Raising a 2-RDM bound without knowing the answer: 8 electrons in 8 orbitals of vinylsilane with its C1–C2–Si–H7 dihedral at 180°

Vinylsilane (C₂H₆Si, SMILES C=C[SiH3], with its heavy atoms numbered from the left), turned about its C2–Si bond so that the dihedral C1–C2–Si–H7 is 180° (from 121°). Bond lengths in Å: C1–C2 1.32; C2–Si 1.88; Si–H7 1.47; Si–H8 1.46. We keep 8 electrons in 8 localized RHF/cc-pVDZ orbitals, and freeze the other 24. Filled in the mean field: 1 = σ(C2–Si), 2 = σ(Si–H8), 3 = σ(Si–H7), 4 = π(C1–C2). Empty: 5 = π*(C1–C2), 6 = σ*(C2–Si), 7 = σ*(Si–H7), 8 = σ*(Si–H8).

H = Σ h_pq E_pq + ½ Σ (pq|rs)(E_pq E_rs − δ_qr E_ps), where E_pq = a_p†a_q + b_p†b_q, and a and b annihilate up and down electrons. Our bounds are for this finite model, defined by these rounded integrals, with h_pq = h_qp, (pq|rs) = (qp|rs) = (rs|pq) and all others zero. Repulsion integrals under 15 were replaced by their mean field. All energies are in millihartree.
h11 = −3029, h22 = −2591, h33 = −2567, h44 = −2258, h55 = −1994, h66 = −2217, h77 = −2000, h88 = −2010, h12 = −62, h13 = −63, h16 = −80, h17 = −30, h18 = −62, h23 = −65, h24 = −22, h25 = −15, h26 = 98, h27 = −66, h28 = −116, h36 = 92, h37 = −124, h38 = −66, h45 = 300, h48 = −9, h58 = 56, h67 = 35, h68 = 50, h78 = −62
(11|11) = 619, (11|22) = 270, (11|33) = 271, (11|44) = 369, (11|55) = 392, (11|66) = 472, (11|77) = 299, (11|88) = 299, (22|22) = 593, (22|33) = 269, (22|44) = 185, (22|55) = 183, (22|66) = 297, (22|77) = 297, (22|88) = 490, (33|33) = 593, (33|44) = 171, (33|55) = 173, (33|66) = 297, (33|77) = 492, (33|88) = 295, (44|44) = 443, (44|55) = 460, (44|66) = 306, (44|77) = 191, (44|88) = 200, (55|55) = 506, (55|66) = 324, (55|77) = 193, (55|88) = 199, (66|66) = 421, (66|77) = 312, (66|88) = 312, (77|77) = 459, (77|88) = 313, (88|88) = 455
(14|14) = 22, (15|15) = 26, (16|16) = 102, (26|26) = 17, (27|27) = 16, (28|28) = 111, (36|36) = 17, (37|37) = 112, (38|38) = 16, (45|45) = 133, (67|67) = 23, (68|68) = 23, (78|78) = 21
(11|16) = 86, (11|26) = −31, (11|28) = 42, (11|36) = −31, (11|37) = 42, (11|45) = −108, (11|67) = −37, (11|68) = −35, (11|78) = −15, (22|16) = −41, (22|18) = 31, (22|25) = 15, (22|28) = −84, (22|37) = 42, (22|38) = 33, (22|45) = −22, (22|48) = 16, (22|67) = 19, (22|78) = 22, (33|16) = −40, (33|17) = 31, (33|27) = 33, (33|28) = 42, (33|37) = −85, (33|45) = −31, (33|68) = 19, (33|78) = 23, (44|16) = 78, (44|17) = −16, (44|26) = −18, (44|28) = 16, (44|36) = −15, (44|37) = 20, (44|48) = −22, (44|67) = −17, (44|68) = −22, (55|16) = 95, (55|17) = −17, (55|26) = −19, (55|28) = 17, (55|36) = −17, (55|37) = 20, (55|48) = −25, (55|67) = −21, (55|68) = −24, (66|16) = 47, (66|28) = 39, (66|37) = 40, (66|45) = −82, (66|67) = −17, (66|68) = −16, (77|16) = −38, (77|17) = 21, (77|27) = 21, (77|28) = 41, (77|37) = −60, (77|45) = −32, (88|16) = −37, (88|18) = 21, (88|28) = −60, (88|37) = 41, (88|38) = 20, (88|45) = −30, (88|48) = 15
(14|15) = −23, (15|56) = 16, (16|17) = −16, (16|18) = −15, (16|45) = −41, (26|68) = 16, (36|67) = 16

We want a good lower bound on the energy E of the lowest singlet, and will compare with a trial state only at the end. The variational 2-RDM (two-electron reduced density matrix) lower bound, or bootstrap, is a semidefinite program. Its unknowns are the one- and two-body moments (expectation values), and it minimizes ⟨H⟩ under conditions that the true state meets. The moments that it finds, the minimizer, need not be those of any state. They can be taken real, and averaged over spin rotations. We start with the sum rules ⟨N⟩ = 8, ⟨E_pq N⟩ = 8⟨E_pq⟩ and ⟨S²⟩ = 0, and with ⟨O†O⟩ ≥ 0 for every O that removes two electrons (the P condition), adds two (Q) or moves one (G). At each step we try further conditions, going on to larger ones, up to a limit, if none gains much. We shortlist them by their results, and from that list keep the cheapest that gains at least half as much as the best.

For orbital 1, say, α1 = a1†a1, β1 = b1†b1, α1′ = 1 − α1, n1 = E11, m1 = 2 − n1, S1 is its spin, and s1 projects on single occupation. Numbers are computed in floating point unless they are called proved. Proved bounds are rounded outwards. Unproved energies and gains can be off by 1 in their last digit, as we round them so that they add up. Working uses the printed numbers, an expectation value given without working uses the unrounded moments, and a 0 may be a small number rounded.

Step 1. P, Q and G give −12607.380. We show a few of the moments, rounded, in units of 10⁻⁴.
moment | meaning | minimizer
n5 | electrons in π*(C1–C2) | 723
m4 | holes in π(C1–C2) | 715
n6 | electrons in σ*(C2–Si) | 190
m4n5 | holes in π(C1–C2) times electrons in π*(C1–C2) | 1396
m2n8 | holes in σ(Si–H8) times electrons in σ*(Si–H8) | 359
m3n7 | holes in σ(Si–H7) times electrons in σ*(Si–H7) | 357
S4·S5 | spin correlation of π(C1–C2) and π*(C1–C2) | −21
S1·S6 | spin correlation of σ(C2–Si) and σ*(C2–Si) | −19
S4·S6 | spin correlation of π(C1–C2) and σ*(C2–Si) | −5
E54² | a pair from π(C1–C2) to π*(C1–C2) | −3580
E73² | a pair from σ(Si–H7) to σ*(Si–H7) | −1850
E82² | a pair from σ(Si–H8) to σ*(Si–H8) | −1849

Erdahl's T1 condition is ⟨O†O + OO†⟩ ≥ 0 for any sum O of products of three annihilators. The three-body terms cancel. T2 is like T1, but for products of a creator followed by two annihilators. The negative eigenvalues of the whole T1 matrix, over spin orbitals, add up to −3162 in those units, with most weight on products of the orbitals 156 (6%), 248 (4%), 357 (3%) and 145 (3%). Those of T2 add up to −14566, led by 4†16 (2%), 5†47 (2%), 5†45 (1%) and 4†35 (1%).

To find the numbered tests, we scan thousands of simple inequalities at the minimizer, and pick a few that it breaks, favouring short ones with a large estimated gain.

(1) This tests the amplitude for moving two electrons from σ(C2–Si) and π*(C1–C2) to π(C1–C2) and σ*(C2–Si) with the T2 operators u = b1†a1b5, v = b1†a1b4 and w = b1†b4a6, writing (u,v) for ⟨u†v + vu†⟩.
(u,u) = ⟨α1β1′β5 + α1′β1β5′⟩ = ⟨α1′ − α1′β1′ − α1′β5 + β1′β5⟩ = 95 − 85 − 48 + 47 = 9
(v,v) = ⟨α1β1′β4 + α1′β1β4′⟩ = ⟨β1′ − α1′β1′ + α1′β4′ − β1′β4′⟩ = 95 − 85 + 41 − 40 = 11
(w,w) = ⟨β1′β4α6 + β1β4′α6′⟩ = ⟨β4′ − β1′β4′ + β1′α6 − β4′α6⟩ = 358 − 40 + 80 − 29 = 369
(u,v) = ⟨−b5†b4α1′ + b5†b4β1′⟩ = −(−8) + 1 = 9
(u,w) = ⟨−a6†b4†b5a1⟩ = 75
(v,w) = ⟨−a6†a1β1′ + a6†a1β4′⟩ = −5 + (−15) = −20
For O = 5u − 3v − w, (O,O) = 25(9) + 9(11) + 369 − 30(9) − 10(75) + 6(−20) = −447, which is impossible.

(2) The spin of σ*(C2–Si) can couple to σ(C2–Si) only while that holds one electron, and S1·S6 is −¾ in a singlet and ¼ in a triplet. So S1·S6 ≥ −¾ s1.
⟨¾ s1 + S1·S6⟩ = ¾(19) + (−19) = −4.75, which is impossible.

Braces limit O to some orbitals. Three sets in braces give the orbitals for each of O's three factors. Doublet or quartet limits O to that spin. We can ask that a few orbitals have a positive reduced density matrix, with only the electron numbers and spins that the other orbitals can complete. Its higher moments are new unknowns, shared with any other condition on those orbitals.
A condition's cost is its number of Lagrange multipliers: one for an equation or inequality, and r(r + 1)/2 for each spin block with r rows, which makes 6304 for P, Q and G. Its least eigenvalue is that of its matrix at the current minimizer, in the moments' units, with a row for each distinct product of operators. Its gain is the rise in the bound when we add it and solve again. A density matrix has a row for each allowed state. Higher moments are chosen to make the least eigenvalue as large as possible, even where kept conditions share them.
To search for good orbitals for a type of condition, we estimate the gains of many choices, solve with up to three of the most promising, and list the best. Other candidates may just take the orbitals of a numbered test. In all we solve with 13 conditions, and list 9.
condition | cost | least eigenvalue | gain
(1) with any coefficients | 6 | −14 | 0.140
density matrix of {1,6} | 15 | −0.75 | 0.043
(2) for every choice of orbitals | 56 | – | 0.040
doublet T1 on {1,6}{1,4,5}{4,5,6} | 171 | −36 | 0.470
quartet T2 on {1,6,7,8} | 300 | −32 | 0.679
density matrices of all pairs | 420 | −1.2 | 0.075
T2 on {1,6}†{1,4,5}{4,5,6} | 484 | −35 | 0.519
doublet T2 on {7,8}†{6,7,8}{1,2,7,8} | 820 | −19 | 0.370
T1 on {2,3,6,7,8} | 875 | −37 | 0.912
We keep doublet T1 on {1,6}{1,4,5}{4,5,6}, and the bound rises to −12606.910.

Step 2. From here on we mostly pick moments that have changed a lot, or that a test below depends on.
moment | meaning | last minimizer | minimizer
m1m2 | holes in σ(C2–Si) times holes in σ(Si–H8) | 177 | 149
m1m4 | holes in σ(C2–Si) times holes in π(C1–C2) | 163 | 68
m1n5 | holes in σ(C2–Si) times electrons in π*(C1–C2) | 189 | 89
E61E45 | electrons from σ(C2–Si) to σ*(C2–Si) and from π*(C1–C2) to π(C1–C2) | −307 | −290
E67E86 | electrons from σ*(Si–H7) to σ*(C2–Si) and from σ*(C2–Si) to σ*(Si–H8) | 37 | 44

The negative eigenvalues of T1 add up to −2599, led by 356 (6%), 147 (5%), 156 (4%) and 357 (3%). Those of T2 add up to −11943, led by 4†35 (2%), 5†47 (2%), 7†56 (2%) and 6†47 (2%).

(3) This tests the amplitude for moving an electron from σ*(Si–H7) to σ*(Si–H8) with the T2 operators u = b7†a6a7, v = b7†a7a8 and w = b7†a6a8.
(u,u) = ⟨α6α7β7′ + α6′α7′β7⟩ = ⟨β7 + α6α7 − α6β7 − α7β7⟩ = 90 + 43 − 44 − 89 = 0
(v,v) = ⟨α7β7′α8 + α7′β7α8′⟩ = ⟨β7 − α7β7 + α7α8 − β7α8⟩ = 90 − 89 + 29 − 29 = 1
(w,w) = ⟨α6β7′α8 + α6′β7α8′⟩ = ⟨β7 − α6β7 + α6α8 − β7α8⟩ = 90 − 44 + 42 − 29 = 59
(u,v) = ⟨−a8†a6α7 + a8†a6β7⟩ = −15 + 16 = 1
(u,w) = ⟨a8†a7α6 − a8†a7β7⟩ = −16 − 2 = −18
(v,w) = ⟨−a7†a6β7 + a7†a6α8⟩ = −0 + 17 = 17
For O = 3u − 3v + w, (O,O) = 9(0) + 9(1) + 59 − 18(1) + 6(−18) − 6(17) = −160, which is impossible.

(4) X = α1′ + α2′ − α6 takes integer values, so X(X − 1) ≥ 0.
⟨½X(X − 1)⟩ = ⟨α6 + α1′α2′ − α1′α6 − α2′α6⟩ = 91 + 37 − 87 − 46 = −5, which is impossible.

We solve with 15 conditions, and list 10.
condition | cost | least eigenvalue | gain
(3) alone | 1 | – | 0.056
(4) alone | 1 | – | 0.008
(3) with any coefficients | 6 | −10 | 0.056
(4) for every choice of orbitals | 56 | – | 0.008
T1 on {1,3,6,7} | 220 | −18 | 0.311
quartet T2 on {1,6,7,8} | 300 | −28 | 0.657
T1 on {2,3,6,7,8} | 875 | −34 | 0.904
doublet T2 on {7,8}†{1,2,6,8}{1,2,6,7,8} | 1176 | −34 | 0.500
T2 on {2,6,7,8}†{1,7}{1,6,8} | 1200 | −23 | 0.515
quartet T2 on {1,2,6,7,8}†{1,6,7,8}{3,6,7,8} | 1275 | −29 | 1.032
We keep quartet T2 on {1,6,7,8}, and the bound rises to −12606.253.

Step 3. The unit is now 10⁻⁵.
moment | meaning | last minimizer | minimizer
n7 | electrons in σ*(Si–H7) | 1808 | 1795
m2m4 | holes in σ(Si–H8) times holes in π(C1–C2) | 1256 | 656
n6n7 | electrons in σ*(C2–Si) times electrons in σ*(Si–H7) | 1729 | 1147
n7n8 | electrons in σ*(Si–H7) times electrons in σ*(Si–H8) | 1156 | 1858
E85 | an electron from π*(C1–C2) to σ*(Si–H8) | −667 | −740

The negative eigenvalues of T1 add up to −21885, led by 356 (5%), 247 (5%), 355 (5%) and 156 (4%). Those of T2 add up to −102939, led by 4†35 (3%), 5†47 (3%), 1†35 (2%) and 5†45 (2%).

(5) This tests the amplitude for moving a pair from σ*(Si–H7) to σ*(Si–H8) with the T2 operators u = b8†b3a7 and v = b7†b3a8.
(u,u) = ⟨β3α7β8′ + β3′α7′β8⟩ = ⟨α7 − β3′α7 + β3′β8 − α7β8⟩ = 898 − 871 + 449 − 464 = 12
(v,v) = ⟨β3β7′α8 + β3′β7α8′⟩ = ⟨α8 + β3′β7 − β3′α8 − β7α8⟩ = 919 + 873 − 449 − 464 = 879
(u,v) = ⟨−a8†b8†b7a7⟩ = −261
For O = 4u + v, (O,O) = 16(12) + 879 + 8(−261) = −1017, which is impossible.

(6) X = α6 + α7 − α1′ takes integer values, so X(X − 1) ≥ 0.
⟨½X(X − 1)⟩ = ⟨α1′ − α1′α6 − α1′α7 + α6α7⟩ = 894 − 822 − 401 + 279 = −50, which is impossible.

We solve with 14 conditions, and list 9.
condition | cost | least eigenvalue | gain
(5) alone | 1 | – | 0.029
(6) for every choice of orbitals | 56 | – | 0.015
density matrix of {1,6,7} | 105 | −7.6 | 0.090
(5) for every choice of orbitals | 336 | – | 0.049
doublet T1 on {2,3}{6,7,8}{2,3,6,7,8} | 465 | −134 | 0.433
T1 on {2,3,6,7,8} | 875 | −259 | 0.599
quartet T2 on {1,2,3,6,7} | 1275 | −223 | 0.437
T2 on {1,2,3,4,6,7}†{2,3,7}{2,3,7} | 1656 | −464 | 0.219
quartet T2 on {1,2,3,6,7,8}†{1,3,7,8}{2,3,7,8} | 1830 | −193 | 0.550
We keep doublet T1 on {2,3}{6,7,8}{2,3,6,7,8}, and the bound rises to −12605.820.

Step 4. The unit is now 10⁻⁴.
moment | meaning | last minimizer | minimizer
m2n7 | holes in σ(Si–H8) times electrons in σ*(Si–H7) | 181 | 142
m4n8 | holes in π(C1–C2) times electrons in σ*(Si–H8) | 92 | 82
n7n8 | electrons in σ*(Si–H7) times electrons in σ*(Si–H8) | 186 | 134
E32 | an electron from σ(Si–H8) to σ(Si–H7) | 15 | 23
E85 | an electron from π*(C1–C2) to σ*(Si–H8) | −74 | −77

The negative eigenvalues of T1 add up to −2012, led by 156 (6%), 356 (5%), 355 (5%) and 247 (5%). Those of T2 add up to −9110, led by 4†35 (3%), 5†47 (3%), 1†35 (2%) and 5†17 (2%).

(7) This tests the amplitude for moving an electron from π*(C1–C2) to σ*(Si–H8) with the T2 operators u = b8†a4a5 and v = b8†a4a8.
(u,u) = ⟨α4α5β8′ + α4′α5′β8⟩ = ⟨α5 − α4′α5 + α4′β8 − α5β8⟩ = 360 − 353 + 20 − 27 = 0
(v,v) = ⟨α4α8β8′ + α4′α8′β8⟩ = ⟨α8 − α4′α8 + α4′β8 − α8β8⟩ = 90 − 22 + 20 − 86 = 2
(u,v) = ⟨a8†a5 − a8†a5α4′ − a8†a5β8⟩ = −38 − (−24) − (−5) = −9
For O = u + v, (O,O) = 0 + 2 + 2(−9) = −16, which is impossible.

T2′ extends T2 by letting each of its two squares add its own single annihilators, on any of the same orbitals, to O.
We solve with 16 conditions, and list 10.
condition | cost | least eigenvalue | gain
density matrix of {4,5,8} | 105 | −0.77 | 0.128
density matrices of all pairs | 420 | −1.2 | 0.010
doublet T2 on {1,3,6,7}†{1,3,7}{1,3,7} | 666 | −41 | 0.192
quartet T2 on {1,3,4,5,7,8}†{1,6,7}{3,6,7} | 666 | −16 | 0.164
T1 on {1,3,6,7,8} | 875 | −15 | 0.258
T1 on {2,3,6,7,8} | 875 | −9.0 | 0.166
T1 on {1,2,3,6,7,8} | 2695 | −20 | 0.608
T2′ on {1,3,6,7} | 2928 | −63 | 0.289
doublet T2 on {1,2,3,5,7}†{3,5,7}{1,2,3,7} | 5050 | −80 | 0.289
T2′ on {4,5,6,7,8}†{4,5,8}{5,6,7} | 5380 | −63 | 0.153
We keep T1 on {1,2,3,6,7,8}, and the bound rises to −12605.212.

Step 5.
moment | meaning | last minimizer | minimizer
m2m3 | holes in σ(Si–H8) times holes in σ(Si–H7) | 147 | 68
m3m4 | holes in σ(Si–H7) times holes in π(C1–C2) | 242 | 286
m4n8 | holes in π(C1–C2) times electrons in σ*(Si–H8) | 82 | 106
n7n8 | electrons in σ*(Si–H7) times electrons in σ*(Si–H8) | 134 | 61
E84 | an electron from π(C1–C2) to σ*(Si–H8) | −19 | −23

The negative eigenvalues of T1 add up to −1285, led by 248 (9%), 355 (9%), 357 (7%) and 156 (6%). Those of T2 add up to −6160, led by 4†35 (7%), 5†47 (5%), 5†45 (3%) and 5†28 (2%).

(8) X = α2′ + α4′ − α8 takes integer values, so X(X − 1) ≥ 0.
⟨½X(X − 1)⟩ = ⟨α8 + α2′α4′ − α2′α8 − α4′α8⟩ = 88 + 12 − 82 − 27 = −9, which is impossible.

(9) This tests the amplitude for moving a pair from π(C1–C2) to π*(C1–C2) with the T2 operators u = b3†a4b4 and v = b3†a5b5.
(u,u) = ⟨β3′α4β4 + β3α4′β4′⟩ = ⟨β3′ − β3′α4′ − β3′β4′ + α4′β4′⟩ = 86 − 71 − 72 + 337 = 280
(v,v) = ⟨β3′α5β5 + β3α5′β5′⟩ = ⟨1 − β3′ − α5 − β5 + β3′α5 + β3′β5 + α5β5⟩ = 10000 − 86 − 360 − 360 + 72 + 74 + 342 = 9682
(u,v) = ⟨a5†b5†b4a4⟩ = −1793
For O = 5u + v, (O,O) = 25(280) + 9682 + 10(−1793) = −1248, which is impossible.

We solve with 17 conditions, and list 12. From a long list like this one we also drop some at random, but never the best of all.
condition | cost | least eigenvalue | gain
(8) alone | 1 | – | 0.005
T2 on {3}†{4,5}{4,5} | 11 | −50 | 0.003
density matrix of {3,4,5} | 105 | −5.4 | 0.009
density matrix of {2,4,8} | 105 | −0.59 | 0.022
density matrices of all pairs | 420 | −0.83 | 0.011
doublet T1 on {4,5}{1,4,5,8}{1,2,4,5,7} | 820 | −33 | 0.191
density matrix of {1,4,5,6} | 945 | −0.19 | 0.248
doublet T2 on {1,2,3,5,7}†{3,5,7}{1,2,3,7} | 5050 | −42 | 0.101
doublet T2 on {3,5,6,7,8}†{3,4,5,7}{3,4,5,6,7} | 7260 | −52 | 0.082
T2 on {3,4,5,7,8}†{3,4,5}{2,4,5,6,7,8} | 15730 | −94 | 0.190
all of T1 | 15792 | −58 | 0.770
doublet T2 on {3,5,6,7,8}†{2,3,7}{1,2,3,4,5,6,7,8} | 19110 | −32 | 0.194
We keep all of T1, and the bound rises to −12604.442.

We stop here, at our limit of five steps.

How much is still missing? The bound has risen by 2.938, while the sum of T2's negative eigenvalues, in units of 10⁻⁴, has gone from −14566 to −625. But that sum can't see what T2 itself misses, so a small one doesn't mean a small gap. To know, we need an upper bound.
A configuration lists the number of electrons in each orbital. The upper bound comes from a trial state, here the lowest singlet eigenvector, at −12603.633. Its main configurations, with their weights rounded down, are 22220000 94.2%, 22202000 3.2%, 22020020 0.73%, 20220002 0.72%, 02220200 0.50%, 12211100 0.24%. So the gap was 3.747 and is now 0.809, with 78% of it closed.

These five additions cost 19423. Leaving out each addition in turn would lose 0.000, 0.026, 0.000, 0.000 and 0.770. So T1 on {1,2,3,6,7,8}, for one, could now be dropped. For comparison, P, Q and G would leave 0.835 with all of T1 at a cost of 15792, or 0.044 with all of T2′ at a cost of 164856.

For the conditions that we kept, the Lagrange multipliers write H as a constant plus terms with nonnegative expectation values (a sum-of-squares certificate, too long to print). Rounding them and the trial state, checking in exact arithmetic and rounding the result outwards proves −12604.443 ≤ E ≤ −12603.632.
Evaluating the certificate in the trial state shows where the remaining gap is, rounded so as to add up: 0.017 in P, 0.028 in Q, 0.329 in G, 0.035 in quartet T2 on {1,6,7,8} and 0.400 in all of T1. The other conditions have under 0.001 each.